Lattice gas on the square-kagome lattice, with V₁, V₂, V₄, W, ε_A and ε_B

The infinite square-kagome lattice has sites (−1,−1), (1,−1), (−1,1), (1,1) of type A and (3,0), (0,3) of type B, repeated with periods (6,0) and (0,6), with metric R² = x² + y². Each site has an occupation n = 0 or 1, and H = Σ V nᵢnⱼ + Σ W nᵢnⱼnₖ, counting each pair once, with couplings labelled by symmetry class. A particle also costs ε_A on type A and ε_B on type B. W acts on every image of the triangle (1,−1), (3,0), (1,1) (2/3 per site).

class | R² | example | pairs per site
1 | 4 | (−1,1) to (1,1), A–A | 2/3
2 | 5 | (1,1) to (3,0), A–B | 4/3
4 | 16 | (1,1) to (5,1), A–A | 2/3

Bound the least energy per site E₀ at each density θ from 0 to 1, for (V₁, V₂, V₄, W, ε_A, ε_B) = (5, 1, 2, −1, 0, 3), (4, 2, 2, 1, 0, 0), (20, 13, −18, 11, 0, 15), (−10, 9, 3, 4, 0, 8) and (12, 12, −2, −3, 9, 0).

With spatial averages θ = ⟨n⟩, P = ⟨nᵢnⱼ⟩ and T = ⟨nᵢnⱼnₖ⟩, the energy per site is E = (2/3)V₁P₁ + (4/3)V₂P₂ + (2/3)V₄P₄ + (2/3)WT + (2/3)ε_A θ_A + (1/3)ε_B θ_B. An inequality that holds in every state of a small cluster can be averaged over all the cluster's symmetry images. That makes it a linear constraint on these moments in any configuration, periodic or not. Below, a, b, c, … are the values on a cluster's sites, in order, and brackets give the classes of their pairs. Coexisting domains of two structures attain the chord between their points (θ, E). Kanamori's method proves a chord to be E₀ by writing E minus the chord as a sum of nonnegative terms. Overall θ = (2θ_A + θ_B)/3.

For (5, 1, 2, −1, 0, 3), E = θ_B + (10/3)P₁ + (4/3)P₂ + (4/3)P₄ − (2/3)T. A search of periodic cells suggests these structures, with moments (θ_A, θ_B, P₁, P₂, P₄, T):
I: the empty lattice; (0, 0, 0, 0, 0, 0); θ = 0, E = 0
II: particles only where x + y ≡ 1, 2 mod 3 (6-site cell); (1/2, 0, 0, 0, 0, 0); θ = 1/3, E = 0
III: vacancies only where x + y ≡ 1, 2 mod 3 (6-site cell); (1/2, 1, 0, 1/2, 0, 0); θ = 2/3, E = 5/3
IV: the full lattice; (1, 1, 1, 1, 1, 1); θ = 1, E = 19/3

On the triangle a (1,−1), b (3,0), c (1,1) [types ABA; ac in class 1; abc in T], L₁ = ⟨ac(1−b)⟩ = P₁ − T ≥ 0.
Chord I–II is exact, as E = (2/3)L₁ + θ_B + (8/3)P₁ + (4/3)P₂ + (4/3)P₄ ≥ 0.
On (−1,1), (1,1) [types AA; in class 1], L₂ = ⟨(1−a)(1−b)⟩ = 1 − 2θ_A + P₁ ≥ 0.
On the triangle a (3,0), b (1,1), c (5,1) [types BAA; ab, ac in class 2; bc in 4], the integer N = a+b+c has ⟨N⟩ = 2θ_A + θ_B and ⟨N²⟩ = 2θ_A + θ_B + 4P₂ + 2P₄, so (N−1)(N−2) ≥ 0 gives L₃ = 1 − 2θ_A − θ_B + 2P₂ + P₄ ≥ 0.
Chord II–III is exact, as E − (5θ − 5/3) = (2/3)L₁ + L₂ + (2/3)L₃ + (5/3)P₁ + (2/3)P₄ ≥ 0.
On (1,1), (5,1) [types AA; in class 4], L₄ = ⟨(1−a)(1−b)⟩ = 1 − 2θ_A + P₄ ≥ 0.
On (3,0), (1,1) [types BA; in class 2], L₅ = ⟨(1−a)(1−b)⟩ = 1 − θ_A − θ_B + P₂ ≥ 0.
Chord III–IV is exact, as E − (14θ − 23/3) = (2/3)L₁ + (8/3)L₂ + (4/3)L₄ + (4/3)L₅ + (7/3)(1 − θ_B) ≥ 0.

So at chemical potential μ the ground state has θ = 1/3 for 0 < μ < 5 and θ = 2/3 for 5 < μ < 14. A linear program at fixed θ also bounds E₀, starting from the range that the one-site moments leave each term alone (Fréchet's inequalities). The table gives its bound at the θ of II and III as larger clusters are admitted, and the worst gap there, relative to the 119/81 by which III beats a random arrangement with the same θ, which has E = 254/81.

θ | 1/3 | 2/3 | gap
each term alone (Fréchet) | 0 | 4/3 | 23%
plus L on ≤ 3 sites | 0 | 5/3 | 0

For (4, 2, 2, 1, 0, 0), E = (8/3)P₁ + (8/3)P₂ + (4/3)P₄ + (2/3)T. The candidates are:
I: θ = 0, E = 0
V: vacancies on type A and particles on type B; (0, 1, 0, 0, 0, 0); θ = 1/3, E = 0
III: θ = 2/3, E = 4/3
IV: θ = 1, E = 22/3

Chord I–V is exact, as E = (8/3)P₁ + (8/3)P₂ + (4/3)P₄ + (2/3)T ≥ 0.
Chord V–III is exact, as E − (4θ − 4/3) = (4/3)L₃ + (8/3)P₁ + (2/3)T ≥ 0.
On (1,−1), (3,0), (1,1) [types ABA; ab, bc in class 2; abc in T], L₆ = ⟨b(1−a)(1−c)⟩ = θ_B − 2P₂ + T ≥ 0.
Chord III–IV is exact, as E − (18θ − 32/3) = (8/3)L₂ + (4/3)L₄ + 4L₅ + (2/3)L₆ + (8/3)(1 − θ_B) ≥ 0.
So θ = 1/3 for 0 < μ < 4 and θ = 2/3 for 4 < μ < 18.

For (20, 13, −18, 11, 0, 15), E = 5θ_B + (40/3)P₁ + (52/3)P₂ − 12P₄ + (22/3)T. The candidates are:
I: θ = 0, E = 0
VI: particles only where x + y ≡ 0 mod 4 (12-site cell); (1/2, 0, 0, 0, 1/2, 0); θ = 1/3, E = −6
VII: particles on type A and vacancies on type B; (1, 0, 1, 0, 1, 0); θ = 2/3, E = 4/3
IV: θ = 1, E = 31

On the sites of L₄, L₇ = ⟨b(1−a)⟩ = θ_A − P₄ ≥ 0.
Chord I–VI is exact, as E + 18θ = 12L₇ + 11θ_B + (40/3)P₁ + (52/3)P₂ + (22/3)T ≥ 0.
On (1,−1), (3,0), (1,1) [types ABA; ac in 1; ab, bc in 2; abc in T], L₈ = ⟨(1−a)(1−b)(1−c)⟩ = 1 − 2θ_A − θ_B + P₁ + 2P₂ − T ≥ 0.
Chord VI–VII is exact, as E − (22θ − 40/3) = 11L₂ + 12L₇ + (7/3)L₈ + (38/3)P₂ + (29/3)T ≥ 0.
Chord VII–IV is exact, as E − (89θ − 58) = (40/3)L₂ + 32L₅ + (22/3)L₆ + (2/3)(1 − θ_A) + 12(1 − P₄) ≥ 0.
So θ = 1/3 for −18 < μ < 22 and θ = 2/3 for 22 < μ < 89.

For (−10, 9, 3, 4, 0, 8), E = (8/3)θ_B − (20/3)P₁ + 12P₂ + 2P₄ + (8/3)T. The candidates are:
I: θ = 0, E = 0
VIII: particles only where x + y ≡ 0, 2, 10 mod 12 (12-site cell); (1/2, 0, 1/2, 0, 0, 0); θ = 1/3, E = −10/3
VII: θ = 2/3, E = −14/3
IV: θ = 1, E = 38/3

On the sites of L₂, L₉ = ⟨a(1−b)⟩ = θ_A − P₁ ≥ 0.
Chord I–VIII is exact, as E + 10θ = (20/3)L₉ + 6θ_B + 12P₂ + 2P₄ + (8/3)T ≥ 0.
Chord VIII–VII is exact, as E − (−4θ − 2) = 2L₄ + (20/3)L₉ + 4θ_B + 12P₂ + (8/3)T ≥ 0.
Chord VII–IV is exact, as E − (52θ − 118/3) = 2L₄ + (52/3)L₅ + (8/3)L₆ + (40/3)(1 − θ_A) + (20/3)(1 − P₁) ≥ 0.
So θ = 1/3 for −10 < μ < −4 and θ = 2/3 for −4 < μ < 52.

For (12, 12, −2, −3, 9, 0), E = 6θ_A + 8P₁ + 16P₂ − (4/3)P₄ − 2T. The candidates are:
I: θ = 0, E = 0
V: θ = 1/3, E = 0
IX: vacancies only where x + y ≡ 0 mod 4 (12-site cell); (1/2, 1, 0, 1/2, 1/2, 0); θ = 2/3, E = 31/3
IV: θ = 1, E = 80/3

Chord I–V is exact, as E = 2L₁ + (4/3)L₇ + (14/3)θ_A + 6P₁ + 16P₂ ≥ 0.
Chord V–IX is exact, as E − (31θ − 31/3) = (14/3)L₅ + (4/3)L₇ + (17/3)L₈ + (7/3)P₁ + (11/3)T ≥ 0.
Chord IX–IV is exact, as E − (49θ − 67/3) = 2L₁ + 6L₂ + 16L₅ + (4/3)L₇ + (1/3)(1 − θ_B) ≥ 0.
So θ = 1/3 for 0 < μ < 31 and θ = 2/3 for 31 < μ < 49.

The searches whose results were kept took 0.4 s.